Two electrons in an oblate quantum dot

Two electrons in a trap with frequencies 1, 1 and 2.5 have the relative Hamiltonian H = p² + ¼[x² + y² + 6.25z²] + λ/r on ℝ³, in oscillator units, with λ = 4. E₁ ≤ E₂ ≤ … are its singlet levels that are odd in z, with angular momentum 1 about that axis.

Bounds, including ρ, are rounded outwards (lower ones down, upper ones up). Gaps come from the printed numbers.

At λ = 0, the levels 2.5(i + ½) + (j + 1), with i odd and j = 1, 3, …, begin with 5.75 at (1, 1), 7.75 at (1, 3), 9.75 at (1, 5), 10.75 at (3, 1) and 11.75 at (1, 7). The tangent 4/r ≥ 6/2.59 − 2r²/2.59³ takes 0.4605 off each squared trap frequency, leaving modes 2.4061 and 0.7345. So E₁ ≥ 7.394 from 2.3166 + 1.5 × 2.4061 + 2 × 0.7345 and E₂ ≥ 8.863 from 2.3166 + 1.5 × 2.4061 + 4 × 0.7345.

Trial functions are rᵏ Y(l, m = 1) exp(−0.4r²), with θ the angle from the z axis and |l| ≤ k ≤ D. H sends rᵏ to [l(l + 1) − k(k + 1)]rᵏ⁻² + λrᵏ⁻¹ + (1.6k + 2.4)rᵏ + (−0.39 + 1.3125 cos²θ)rᵏ⁺², and between l = 2, 4 and 6, cos²θ has diagonal 3/7, 37/77, 27/55 and couplings √(8/147) and √(280/4719).

Levels rise with λ, and if Eₙ₊₁ ≥ ρ, a state with mean η < ρ and variance σ² proves Eₙ ≥ η − σ²/(ρ − η). So start from E₅ ≥ 11.75, and raise λ while the Ritz value of E₄ (D = 28) stays under that.
λ | Ritz values just below η | η − σ²/(ρ − η) | from here on
2.2 | 6.80, 8.67, 10.57 | 11.6845 − (3.1×10⁻⁹)/(11.75 − 11.6845) | E₄ ≥ 11.684

At λ = 4, take ρ = 11.684. On the lowest three Ritz vectors, each negative eigenvalue μ of H − ρ against (H − ρ)² gives one of Lehmann's lower bounds ρ + 1/μ, from E₃ down. E₁'s gap is relative to its Coulomb shift 1.85.
D | functions | E₃ | E₂ | E₁ | σ² for E₁ | gap | time
4 | 4 | [8.00, 13.83] | [5.96, 10.86] | ≤ 7.812 | 0.92 | – | 8 ms
6 | 9 | [8.92, 12.74] | [7.53, 9.83] | ≤ 7.645 | 0.28 | – | 10 ms
8 | 16 | [9.39, 11.85] | [7.59, 9.51] | ≤ 7.610 | 0.062 | – | 10 ms
12 | 36 | [10.12, 11.28] | [9.341, 9.391] | [7.60337, 7.60381] | 0.0013 | 0.024% | 20 ms
16 | 64 | [11.174, 11.231] | [9.38695, 9.38744] | [7.6037176, 7.6037215] | 1.5×10⁻⁵ | 0.00021% | 40 ms
24 | 144 | [11.229212, 11.229232] | [9.387381865, 9.387381925] | [7.603720817, 7.603720819] | 8.5×10⁻¹⁰ | 1.1×10⁻⁷% | 0.096 s
For E₁ alone, ρ = 8.863 would have served too. E₁'s trial state has weights 0.7301, 0.2276, 0.0372, 0.0045, 0.0005 in l = 2, 4, 6, 8, 10, and under 0.0001 in each other l.